Five quantum particles joined as a network of 8 bonds: bounds from springs

Five distinguishable particles of mass 1, except that number 5 has mass 4, move in the two-dimensional continuum at zero total momentum. They are bonded along 12, 14, 15, 23, 25, 34, 35, 45, and H = Σpᵢ²/2mᵢ + Σ_bonds v(r), with ħ = 1. Bound the ground-state energy E for v = −1/√r and v = r.

Bounds are rounded outwards (lower ones down, upper ones up), and the constants in their formulas in the safe direction. Percentages come from the printed numbers.

If the kinetic energy is at least Σap², with each p conjugate to its bond, then E is at least the sum of the lowest levels e(a) of ap² + v. The naive split divides each particle's 1/2m equally among its bonds. Any springs kr²/2 on the bonds give a split that wastes nothing: if their ground state has ⟨r²⟩ = D on a bond, then a = kD²/2 and p = Σₗ⟨rₗ·r⟩pₗ/⟨r²⟩ (optimized Hall–Post). In the tables D, a and e are rounded down in turn, and sums count each bond of a row. For k = 1 the normal modes' z = ω² solve (z − 2)(z − 3)²(z − 5) = 0, and are 2, 3, 3, 5, so Σω = ΣD ≈ 7.114.
bonds | naive a | D | a
12, 14, 23, 34 | 1/6 + 1/6 = 1/3 | 1.02456 | 0.52486
15, 25, 35, 45 | 1/6 + 1/32 = 19/96 | 0.75403 | 0.28428

For v = −1/√r, scaling gives e(a) ≥ −0.645655/a^(1/3). The best springs obey k ∝ 1/D^(5/4), solved by iteration (0.04 s) and rounded.
bond | naive e | e at k = 1 | tuned k | D | a | e
12 (×4) | −0.9312 | −0.8005 | 0.62 | 1.2042 | 0.4495 | −0.8429
15 (×4) | −1.1080 | −0.9820 | 1 | 0.8216 | 0.3375 | −0.9274
Summing over bonds gives E ≥ −8.1568 (naive), −7.1300 (k = 1) and −7.0812 (tuned k). Parabolas α + 0.303 kr²/2 that touch v lie above it, so envelope theory gives Σα + Σω ≤ −8.6343 + 6.2731 × √0.303, and E ≤ −5.1812. A Gaussian with variances sD has ⟨H⟩ ≤ 1.5683/s − 8.2639/s^(1/4), so E ≤ −6.7943 at s = 0.692. Write it as exp(−ρ²/4s). Any function of this hyperradius ρ sees at most −0.78415∇² − 13.331/√ρ in 8 dimensions, the operator that reproduces those terms, so E ≤ −6.8760. A sum of 50 Gaussians reaches −6.9586 (7.3 s).
Thus −7.0812 ≤ E ≤ −6.9586. Relative to the best upper bound, the three splits fall short by 17%, 2.5% and 1.8%, and the envelope misses by 26%. Tuning the springs closes 28% of the gap left at k = 1.

For v = r, scaling gives e(a) ≥ 1.73721 a^(1/3). The best springs obey k ∝ 1/√D, solved by iteration (0.04 s) and rounded.
bond | naive e | e at k = 1 | tuned k | D | a | e
12 (×4) | 1.204 | 1.40130 | 0.85 | 1.08531 | 0.50060 | 1.37937
15 (×4) | 1.012 | 1.14226 | 1 | 0.77702 | 0.30188 | 1.16536
Summing over bonds gives E ≥ 8.864 (naive), 10.17424 (k = 1) and 10.17892 (tuned k). Parabolas α + 1.18 kr²/2 that touch v lie above it, so envelope theory gives Σα + Σω ≤ 3.689 + 6.799 × √1.18, and E ≤ 11.075. A Gaussian with variances sD has ⟨H⟩ ≤ 1.6996/s + 9.6419 √s, so E ≤ 10.218 at s = 0.499. Functions of its hyperradius see at most −0.84980∇² + 3.5169 ρ in 8 dimensions, so E ≤ 10.204. A sum of 50 Gaussians reaches 10.195 (7.7 s).
Thus 10.17892 ≤ E ≤ 10.195. Relative to the best upper bound, the three splits fall short by 13%, 0.20% and 0.16%, and the envelope misses by 8.6%. Tuning the springs closes 23% of the gap left at k = 1.